A moment hierarchy for spins 5/2 on a ring of 5 diamonds

All 15 sites have spin s = 5/2. H = Σ J Sᵢ·Sⱼ over 25 bonds:
J = 3 on 2–3, 5–6, 8–9, 11–12, 14–15
J = 2 on 1–2, 1–3, 1–14, 1–15, 2–4, 3–4, 4–5, 4–6, 5–7, 6–7, 7–8, 7–9, 8–10, 9–10, 10–11, 10–12, 11–13, 12–13, 13–14, 13–15
It has 4.7×10¹¹ states and 320 site symmetries. Enclose its ground-state energy E₀.

Bounds are rounded outwards (lower ones down, upper ones up). Gaps and percentages come from the printed bounds.

Luttinger–Tisza. As a matrix, J + diag(μ) ⪰ 0 for μ = 5.34 on {1,4,7,10,13} and 3.01 on {2,3,5,6,8,9,11,12,14,15}. Then H + ½Σ μSᵢ² is a sum of squares, and E₀ ≥ −½Σ μ s(s+1) = −½(5×5.34×8.75 + 10×3.01×8.75) ≥ −248.50. With s² instead, unentangled states have ⟨H⟩ ≥ −177.50.

Or split H into solvable pieces and their symmetry images, and add up the minima. S(A) sums the spins on the sites A:
  0.5 S₁·S(2,3,14,15) ≥ −0.5×(5/2)×(10 + 1) = −13.75 [5 images]
  0.75 S(1,2,3)² ≥ 0.75×(1/2)×(3/2) = 0.5625 [10 images]
Pairs in several pieces get their full J: 1.5 + 0.5 = 2 on 1–2; 2×1.5 = 3 on 2–3 (and pairs equivalent by symmetry). Subtract the squares' s(s+1) terms, 22.5×8.75 = 196.875. So E₀ ≥ −5×13.75 + 10×0.5625 − 196.875 = −260.

Matrix-product states of spin 3/2 keeping 10, 30, 100 and 300 multiplets (14 s) certify E₀ ≤ −208.69, −210.33, −210.42 and −210.42. From below, minimize ⟨H⟩ over moments that obey ⟨O†O⟩ ≥ 0 for O in a growing span of operators, and two commutator conditions that any ground state meets. Quadratics are Sᵢ·Sⱼ, Sᵢ×Sⱼ and the symmetric traceless tensors SᵢᵃSⱼᵇ (also with i = j). Gaps are relative to the best trial energy, −210.42:
  the identity and the 15 spins, which is Luttinger–Tisza with the best μ (8 moments, <0.1 s): E₀ ≥ −247.92, gap 18%
  + quadratics on the 25 bonds (61 moments, 0.1 s): E₀ ≥ −214.24, gap 1.8%
  + quadratics on 50 pairs within distance 2 (116 moments, 0.2 s): E₀ ≥ −213.55, gap 1.5%
  + quadratics on all 105 pairs (184 moments, 0.3 s): E₀ ≥ −213.00, gap 1.2%
  + ⟨[H, Sᵢ·Sⱼ×Sₖ]⟩ = 0 (184 moments, 0.2 s): E₀ ≥ −212.94, gap 1.2%
  + ⟨[O†, [H, O]]⟩ ≥ 0 (184 moments, 0.8 s): E₀ ≥ −212.70, gap 1.1%
  + Sᵢ(Sⱼ·Sₖ) and Sᵢ·Sⱼ×Sₖ on connected sites (464 moments, 1 s): E₀ ≥ −211.85, gap 0.68%
So −14.124 ≤ E₀/15 ≤ −14.028. Entanglement gains at least −177.5 + 210.42 = 32.92, and the enclosure's width, 1.43, is 4.3% of that.

The quadratics gain 34.92 in reaching −213.00. That bound falls to −218.61 (16% of the gain lost) without Sᵢ·Sⱼ, falls to −242.16 (84% of the gain lost) without Sᵢ×Sⱼ and falls to −213.48 (1% of the gain lost) without the tensors.

Uncertified mean ⟨Sᵢ·Sⱼ⟩ in the last relaxation (trial state in brackets):
  distance 1: −4.16 (−4.00) on 20 pairs like 1–2, −3.03 (−3.35) on 5 pairs like 2–3
  distance 2: 5.71 (5.70) on 5 pairs like 1–4, 1.97 (1.80) on 20 pairs like 2–5
  distance 3: −3.15 (−3.01) on 20 pairs like 1–5
  distance 4: 5.06 (5.04) on 5 pairs like 1–7, 1.78 (1.61) on 20 pairs like 2–8
  distance 5: −2.98 (−2.84) on 10 pairs like 1–8
The pieces' gap of 24% arises as the trial state's unrounded correlations give 0.5 S₁·S(2,3,14,15) ≈ −8.0 against −13.75 and 0.75 S(1,2,3)² ≈ 2.6 against 0.5625.

With ⟨H⟩ at most the trial energy, quadratics and commutators certify that in any ground state ⟨Sᵢ·Sⱼ⟩, averaged over the 5 pairs like 2–3, is in [−4.58, −1.01], out of [−8.75, 6.25]. Likewise S(S+1) ≤ 29.6, so the total spin is at most 9/2.